N-representability conditions beyond T1 and T2: 6 electrons in 6 orbitals of BeN⁻ at 2.10 Å

BeN⁻, with its nuclei 2.10 Å apart along z. We keep 6 electrons in 6 localized ROHF/cc-pVDZ orbitals of the triplet, and freeze the other 6. Filled in the mean field: 1 = px(N), 2 = s(Be). Half filled: 3 = σ(Be–N), 4 = py(N). Empty: 5 = py(Be), 6 = σ*(Be–N).

H = Σ h_pq E_pq + ½ Σ (pq|rs)(E_pq E_rs − δ_qr E_ps), where E_pq = a_p†a_q + b_p†b_q, and a and b annihilate up and down electrons. Our bounds are for this finite model, defined by these rounded integrals, with h_pq = h_qp, (pq|rs) = (qp|rs) = (rs|pq) and all others zero. All energies are in millihartree.
h11 = −2134, h22 = −1250, h33 = −2160, h44 = −2208, h55 = −1194, h66 = −1403, h23 = −265, h26 = −97, h36 = 240, h45 = 152
(11|11) = 575, (11|22) = 209, (11|33) = 517, (11|44) = 545, (11|55) = 235, (11|66) = 341, (22|22) = 328, (22|33) = 226, (22|44) = 206, (22|55) = 325, (22|66) = 307, (33|33) = 572, (33|44) = 543, (33|55) = 251, (33|66) = 364, (44|44) = 636, (44|55) = 240, (44|66) = 348, (55|55) = 361, (55|66) = 324, (66|66) = 384
(12|12) = 5, (13|13) = 28, (14|14) = 29, (15|15) = 2, (16|16) = 13, (23|23) = 25, (24|24) = 3, (25|25) = 66, (26|26) = 42, (34|34) = 30, (35|35) = 5, (36|36) = 67, (45|45) = 20, (46|46) = 13, (56|56) = 23
(11|23) = 69, (11|26) = 25, (11|36) = −100, (11|45) = −61, (22|23) = −17, (22|26) = −9, (22|36) = 39, (22|45) = 15, (33|23) = 76, (33|26) = 22, (33|36) = −108, (33|45) = −59, (44|23) = 74, (44|26) = 24, (44|36) = −111, (44|45) = −79, (55|23) = −4, (55|26) = 17, (55|36) = 32, (55|45) = 16, (66|23) = 28, (66|26) = 25, (66|36) = −3, (66|45) = −7
(12|13) = 6, (12|16) = 2, (13|16) = −6, (14|15) = −5, (23|26) = 21, (23|36) = −24, (23|45) = −12, (24|25) = 10, (24|34) = 6, (24|56) = 6, (25|34) = 3, (25|35) = −6, (25|46) = 6, (25|56) = 18, (26|36) = 3, (26|45) = 3, (34|35) = −4, (34|46) = −7, (34|56) = 6, (35|46) = 2, (35|56) = 5, (36|45) = 29, (46|56) = 3

We want a narrow window on the energy E of the lowest triplet. What should we reach for if even the three-index conditions T1 and T2 aren't enough? The variational 2-RDM (two-electron reduced density matrix) lower bound, or bootstrap, is a semidefinite program. Its unknowns are the one- and two-body moments (expectation values), and it minimizes ⟨H⟩ under conditions that the true state meets. The moments that it finds, the minimizer, need not be those of any state. They can be taken real, and averaged over spin rotations and the changes of orbitals' signs that leave H unchanged. For an open shell, averaging over rotations makes the program smaller but the bound weaker. We start with the sum rules ⟨N⟩ = 6, ⟨E_pq N⟩ = 6⟨E_pq⟩ and ⟨S²⟩ = 2, and with ⟨O†O⟩ ≥ 0 for every O that removes two electrons (the P condition), adds two (Q) or moves one (G). Once we have added the three-index conditions, we set a target for the gap. At each step we try several further conditions, and keep the cheapest that meets the target, or else the cheapest that gains at least nine tenths as much as the best.

For orbital 1, say, α1 = a1†a1, β1 = b1†b1, α1′ = 1 − α1, n1 = E11, m1 = 2 − n1, q1 = n1 − 1, S1 is its spin, and s1 and d1 project on single and double occupation. A configuration lists the number of electrons in each orbital. The upper bound comes from a trial state, here the lowest triplet eigenvector, at −6032.696. Its main configurations, with their weights rounded down, are 122100 94.4%, 102120 2.9%, 121101 0.88%, 120102 0.64%, 102210 0.25%, 111120 0.22%. Numbers are computed in floating point unless they are called proved. Proved bounds are rounded outwards. Unproved energies and gains can be off by 1 in their last digit, as we round them so that they add up. Working uses the printed numbers, an expectation value given without working uses the unrounded moments, and a 0 may be a small number rounded.

P, Q and G give −6052.456, which leaves a gap of 19.760. We show a few of the moments, rounded, in units of 10⁻³. We mostly pick ones that differ a lot from the trial state's, or that a test below depends on.
moment | meaning | trial state | minimizer
d6 | σ*(Be–N) doubly occupied | 9 | 29
m3 | holes in σ(Be–N) | 28 | 394
q4 | excess electrons in py(N) | 1 | 315
S1·S2 | spin correlation of px(N) and s(Be) | 0 | 47
S2·S5 | spin correlation of s(Be) and py(Be) | 0 | 15
S3·S6 | spin correlation of σ(Be–N) and σ*(Be–N) | −6 | −32
E54 | an electron from py(N) to py(Be) | 7 | 228
Against the trial state, the minimizer changes the terms of H that move no electrons by +56.57. Among the others, it saves most on moving an electron from py(N) to py(Be) (−25.90), then an electron from σ(Be–N) to σ*(Be–N) (−20.90), then two electrons from σ(Be–N) and py(N) to py(Be) and σ*(Be–N) (−8.17).

Erdahl's T1 condition is ⟨O†O + OO†⟩ ≥ 0 for any sum O of products of three annihilators. The three-body terms cancel. T2 is like T1, but for products of a creator followed by two annihilators. The negative eigenvalues of the whole T1 matrix, over spin orbitals, add up to −769 in those units, with most weight on products of the orbitals 245 (14%), 236 (9%), 256 (8%) and 235 (8%). Those of T2 add up to −2260, led by 5†45 (7%), 6†45 (4%), 5†26 (4%) and 6†36 (4%).

To find the numbered tests, we scan thousands of simple inequalities at the minimizer, and pick a few that it breaks, favouring short ones with a large estimated gain. For contrast, we sometimes add one that it meets.

(1) X = β3′ + α6 − β6 takes integer values, so X(X − 1) ≥ 0.
⟨½X(X − 1)⟩ = ⟨β6 + β3′α6 − β3′β6 − α6β6⟩ = 39 + 18 − 39 − 29 = −11, which is impossible. The trial state gives 2.1.

(2) While s(Be) holds one electron, the other orbitals have spin ½ or 3/2, to make 1 in all. Then S2·S = ½(S² + S2² − (S − S2)²) is 1 or −½. So S2·S ≤ s2.
⟨S2·S⟩ = ⟨¾ s2 + S1·S2 + S2·S3 + S2·S4 + S2·S5 + S2·S6⟩ = ¾(79) + 47 + 7 + (−3) + 15 + 2 ≈ 127
⟨s2 − S2·S⟩ = 79 − 127 = −48, which is impossible. The trial state gives 2.4.

T2′ extends T2 by letting each of its two squares add its own single annihilators, on any of the same orbitals, to O.
Adding all of T1, which costs 2695, leaves 8.583. Adding all of T2′ as well, which costs 30201, leaves 1.334.

Step 1. Together they give −6034.030, which leaves a gap of 1.334. We set a target of 0.15. The unit is now 10⁻⁴.
moment | meaning | trial state | minimizer
q4 | excess electrons in py(N) | 11 | 808
s4 | py(N) singly occupied | 9946 | 9184
q1q4 | excess electrons in px(N) times excess electrons in py(N) | 0 | −20
E54 | an electron from py(N) to py(Be) | 68 | 564
E63 | an electron from σ(Be–N) to σ*(Be–N) | 1023 | 972
Against the trial state, the minimizer changes the terms of H that move no electrons by +11.37. Among the others, it saves most on moving an electron from py(N) to py(Be) (−5.20), then an electron from σ(Be–N) to σ*(Be–N) (−3.83).

(3) The spin of py(Be) can't pair fully with px(N) and py(N) at once. They have spin j ≤ 1, and its product with a spin ½ is at least −(j + 1)/2. So S5·(S1 + S4) ≥ −s5.
⟨s5 + S1·S5 + S4·S5⟩ = 330 + (−94) + (−206) = 30, so it holds. The trial state gives 67.

(4) X = q1 + q4, the electrons in px(N) and py(N) less 2, takes integer values, so X² ≥ X.
⟨X⟩ = ⟨q1 + q4⟩ = 30 + 808 = 838
⟨X²⟩ = ⟨2 − s1 − s4 + 2 q1q4⟩ = 20000 − 9970 − 9184 + 2(−20) = 806
⟨½X(X − 1)⟩ = ½(806) − ½(838) = −16, which is impossible. The trial state gives 21.6.

We can ask that a few orbitals have a positive reduced density matrix, with only the electron numbers and spins that the other orbitals can complete. Its higher moments are new unknowns, shared with any other condition on those orbitals. Three-positivity is ⟨O†O⟩ ≥ 0 for every O with terms of degree one and three, with the three-body moments as new unknowns.
A condition's cost is its number of Lagrange multipliers: one for an equation or inequality, and r(r + 1)/2 for each spin block with r rows, which makes 2034 for P, Q and G. Its least eigenvalue is that of its matrix at the current minimizer, in the moments' units, with a row for each distinct product of operators. Its gain is the rise in the bound when we add it and solve again. A density matrix has a row for each allowed state. Higher moments are chosen to make the least eigenvalue as large as possible, even where kept conditions share them.
To search for good orbitals for a type and size of condition, we find its least eigenvalue on up to 20 sets, and try those where it is lowest. Other candidates may just take the orbitals of a numbered test.
condition | cost | least eigenvalue | gain
(4) for every choice of orbitals | 15 | – | 0.012
density matrix of {1,2,3} | 103 | −1.2 | 0.043
density matrix of {1,2,3,6} | 813 | −0.67 | 0.121
density matrix of {2,3,4,5} | 813 | −0.40 | 0.122
density matrix of {3,4,5,6} | 813 | −0.64 | 0.394
density matrices of all triples | 2060 | −1.2 | 0.222
three-positivity on {3,4,5,6} | 5732 | −6.2 | 0.173
three-positivity on {1,3,4,5,6} | 21330 | −6.4 | 0.331
three-positivity on {2,3,4,5,6} | 21330 | −14 | 1.053
We keep three-positivity on {2,3,4,5,6}, and the gap falls to 0.281.

Step 2.
moment | meaning | trial state | minimizer
m3 | holes in σ(Be–N) | 282 | 409
q4 | excess electrons in py(N) | 11 | 91
s4 | py(N) singly occupied | 9946 | 9869
E54 | an electron from py(N) to py(Be) | 68 | 137
E63 | an electron from σ(Be–N) to σ*(Be–N) | 1023 | 1014

The Brillouin conditions are ⟨[H, E_pq]⟩ = 0, which holds in any eigenstate.
condition | cost | least eigenvalue | gain
Brillouin conditions | 15 | – | 0.000
density matrix of {1,2,3} | 103 | −0.39 | 0.010
density matrix of {1,2,3,4} | 813 | −0.15 | 0.045
density matrix of {1,2,3,5} | 813 | −0.11 | 0.014
density matrix of {1,2,3,6} | 813 | −0.27 | 0.076
density matrix of {3,4,5,6} | 813 | −0.05 | 0.066
three-positivity on {1,2,3,6} | 5732 | −3.6 | 0.037
three-positivity on {1,2,3,4,6} | 21330 | −3.6 | 0.055
three-positivity on {1,2,3,5,6} | 21330 | −3.6 | 0.039
We keep the density matrix of {1,2,3,6}, and the gap falls to 0.205.

Step 3. The unit is now 10⁻⁵.
moment | meaning | trial state | minimizer
m3 | holes in σ(Be–N) | 2820 | 3821
q4 | excess electrons in py(N) | 107 | 830
s4 | py(N) singly occupied | 99461 | 98773
E54 | an electron from py(N) to py(Be) | 682 | 1290
E63 | an electron from σ(Be–N) to σ*(Be–N) | 10227 | 10160

condition | cost | least eigenvalue | gain
density matrix of {1,4,5} | 103 | −2.9 | 0.010
density matrix of {1,2,4,5} | 813 | −0.92 | 0.048
density matrix of {1,3,4,5} | 813 | −0.85 | 0.030
density matrix of {1,4,5,6} | 813 | −0.85 | 0.027
density matrix of {3,4,5,6} | 813 | −0.44 | 0.065
three-positivity on {1,3,4,5} | 5732 | −1.7 | 0.000
three-positivity on {1,2,3,4,5} | 21330 | −1.7 | 0.000
three-positivity on {1,3,4,5,6} | 21330 | −4.8 | 0.025
We keep the density matrix of {3,4,5,6}, and the gap falls to 0.140.

These three additions cost 22956, and meet the target. Leaving out each addition in turn would lose 0.682, 0.075 and 0.065. With our additions but without T2′, the gap would be 0.300. For the member of the multiplet with Sz = S, which S₊ annihilates, instead of the average over rotations, P, Q, G, T1 and T2′ alone would leave 0.073.

For the conditions that we kept, the Lagrange multipliers write H as a constant plus terms with nonnegative expectation values (a sum-of-squares certificate, too long to print). Rounding them and the trial state, checking in exact arithmetic and rounding the result outwards proves −6032.837 ≤ E ≤ −6032.695.
Evaluating the certificate in the trial state shows where the remaining gap is, rounded so as to add up: 0.006 in Q, 0.017 in all of T1, 0.037 in all of T2′, 0.072 in three-positivity on {2,3,4,5,6}, 0.006 in the density matrix of {1,2,3,6} and 0.002 in the density matrix of {3,4,5,6}. The other conditions have under 0.001 each.